The spatial extent of nitroethylene from energy bounds alone

Nitroethylene, C₂H₃NO₂, is the planar all-trans zigzag CH₂–CH(NO₂), numbered 1 to 2 in that order, with N3(O4, O5) on C2. Its chain bonds lie in the yz plane at ±30° to +y, with the even atoms towards +z, and all its angles are 120°, with the zigzag continued by the NO₂ on C2. It has C1–C2 = 1.33, C2–N3 = 1.45, N3–O4 = 1.23 and C–H = 1.09 Å. Ĥ is the Coulomb Hamiltonian of 6 π electrons (32 more are frozen) in 5 orbitals: π₁² π₂² π₃² of Hartree–Fock (RHF) in cc-pVDZ, and the 2 virtual π combinations closest to the STO-3G space. Its rounded integrals define a finite-basis problem, not the continuum one. Energies are in mEh, with totals counted from E(RHF) = −281.519 Eh. The Fock levels are π₁ −714 (53% on N3), π₂ −441 (53% on O5), π₃ −435 (46% on C2), π₄ 111 (31% on N3) and π₅ 276 (40% on C2). Percentages are uncertified weights of orbitals on atoms and, below, of vectors in excitations i → a of the RHF determinant (only the largest are listed).

ψ is the lowest of 50 ¹A′ states (in Cs), and A is the spatial extent, Σr² over the 6 active electrons, about the centre of nuclear charge (in a₀²). Operators are projected on these states. Enclose ⟨A⟩ in ψ from the concavity of the lowest energy of Ĥ + λA, using a sharp floor under the second level and these trial states, found anew at each λ in fixed orbitals: Ritz vectors in the Hartree–Fock determinant's Krylov spaces. Bounds are rounded outwards. Widths are taken from the printed bounds; other table entries, intermediate steps and diagnostics use unrounded values.

As exceptions, the worked example's bounds on ⟨A⟩, its δ, each λ* and ratios quoted in the text come from the printed numbers. The Ritz bound U is rounded up, and Temple's L down.

Shell by shell, RHF gives 2×6.498 (π₁) + 2×10.751 (π₂) + 2×10.711 (π₃) ≈ 55.92. A's spectrum lies between A₋ = 37 and A₊ = 72.3. With ψ as a trial state, the lowest ¹A′ level of Ĥ + λ(A − 55.9) obeys E₀(λ) ≤ E₀(0) + λ(⟨A⟩ − 55.9). So ⟨A⟩ is enclosed by a Ritz bound U ≥ E₀(0) and Temple's L = E − σ²/(β − E) ≤ E₀(±λ), where E and σ are a trial state's mean energy and spread. β is the second level (at λ = 0, 39% π₂ → π₄) rounded down, and is proved by an untimed Cholesky factorization after lifting the lowest state. λ is in mEh per a₀².

Krylov 4 (4 functions) has U = −68.67. At λ = 5, L = −72.609 − 22.185²/(221 + 72.609) ≈ −74.29, so ⟨A⟩ ≥ 55.9 + (−74.29 + 68.67)/5 ≈ 54.7. At λ = −5, L = −68.952 − 19.079²/(237 + 68.952) ≈ −70.15, so ⟨A⟩ ≤ 55.9 + (−68.67 + 70.15)/5 ≈ 56.2.
λ | E | σ | β | L | ⟨A⟩
−20 | −94.34 | 21.8 | 233 | −95.80 | ≤ 57.3
−10 | −73.37 | 18.7 | 240 | −74.50 | ≤ 56.5
−5 | −68.95 | 19.1 | 237 | −70.15 | ≤ 56.2
−2 | −68.28 | 19.8 | 234 | −69.58 | ≤ 56.4
−1 | −68.39 | 20.1 | 232 | −69.74 | ≤ 57.0
0 | −68.67 | 20.4 | 231 | −70.06 | –
1 | −69.12 | 20.7 | 229 | −70.56 | ≥ 54.0
2 | −69.74 | 21.0 | 227 | −71.23 | ≥ 54.6
5 | −72.61 | 22.2 | 221 | −74.29 | ≥ 54.7
10 | −80.83 | 24.3 | 207 | −82.89 | ≥ 54.4
20 | −110.26 | 29.7 | 169 | −113.42 | ≥ 53.6

Summed over excited states, the uncertified curvature −E₀″(0) is χ = 2×1.20²/300 (39% π₂ → π₄) + 2×2.01²/463 (40% π₁ → π₄) + 2×5.09²/495 (44% π₃ → π₅) + 2×1.96²/586 (27% π₃ → π₅) + … ≈ 0.170. If the uncertainty δ = U − L(0) = 1.39 and χ stayed constant, ±λ would give a width of 2δ/λ + χλ, which is least, 1.4, at λ* = √(2.78/0.170) ≈ 4.0. Of the actual 1.5, rounding aside, about 60% comes from curvature, 26% from the errors of L and the rest from the error of U. Upper bounds E cannot replace L: doing so at λ = ±0.1 would claim [55.5283, 55.5452], and miss the true 55.5242.

For each trial space, trying round λ in a range set by λ*, the excitation gap and A's spread, and with the width in units of 0.396, the distance from RHF's 55.920 to the uncertified true 55.524:
trial | dimension | ms each | δ | λ* | best λ tried | lower | upper | width
RHF | 1 | <0.1 | 250 | 54 | ±20 | A₋ | A₊ | 89
Krylov 2 | 2 | 0.3 | 24 | 17 | ±10 | 51.6 | 59.2 | 19
Krylov 4 | 4 | 0.4 | 1.4 | 4.0 | ±5 | 54.7 | 56.2 | 3.8
Krylov 6 | 6 | 0.5 | 0.096 | 1.1 | ±1 | 55.34 | 55.71 | 0.93
Krylov 8 | 8 | 0.6 | 0.0044 | 0.23 | ±0.2 | 55.484 | 55.564 | 0.20

From Krylov 4 to Krylov 8, δ shrinks 320-fold and the width 19-fold. The RHF value, 55.9202, is first excluded by Krylov 6, and Krylov 8 proves that correlation in this space lowers ⟨A⟩ by 0.356 to 0.437 a₀². Of the uncertified shift, −0.396, changes of occupation (chiefly π₁ −0.023, π₂ −0.084, π₃ −0.072, π₄ +0.116 and π₅ +0.063) supply −0.202. The other −0.194 is off-diagonal, A_pq times the density matrix, with its largest terms from π₁–π₄ (2×3.28×(−0.0613) ≈ −0.40), π₃–π₄ (2×2.32×0.0772 ≈ 0.36) and π₁–π₅ (2×1.22×(−0.0284) ≈ −0.069).

Varying C1–C2, with new orbitals, Krylov 8 gives:
C1–C2 | RHF value | β − U | δ | λ | lower | upper
1.20 Å | 54.28 | 325 | 0.0029 | ±0.2 | 53.706 | 53.765
1.33 Å | 55.92 | 300 | 0.0044 | ±0.2 | 55.484 | 55.564
1.50 Å | 57.94 | 253 | 0.0075 | ±0.2 | 57.80 | 57.93
1.60 Å | 59.04 | 229 | 0.0099 | ±0.2 | 59.18 | 59.33

So ⟨A⟩ rises at each step from 1.20 Å to 1.60 Å.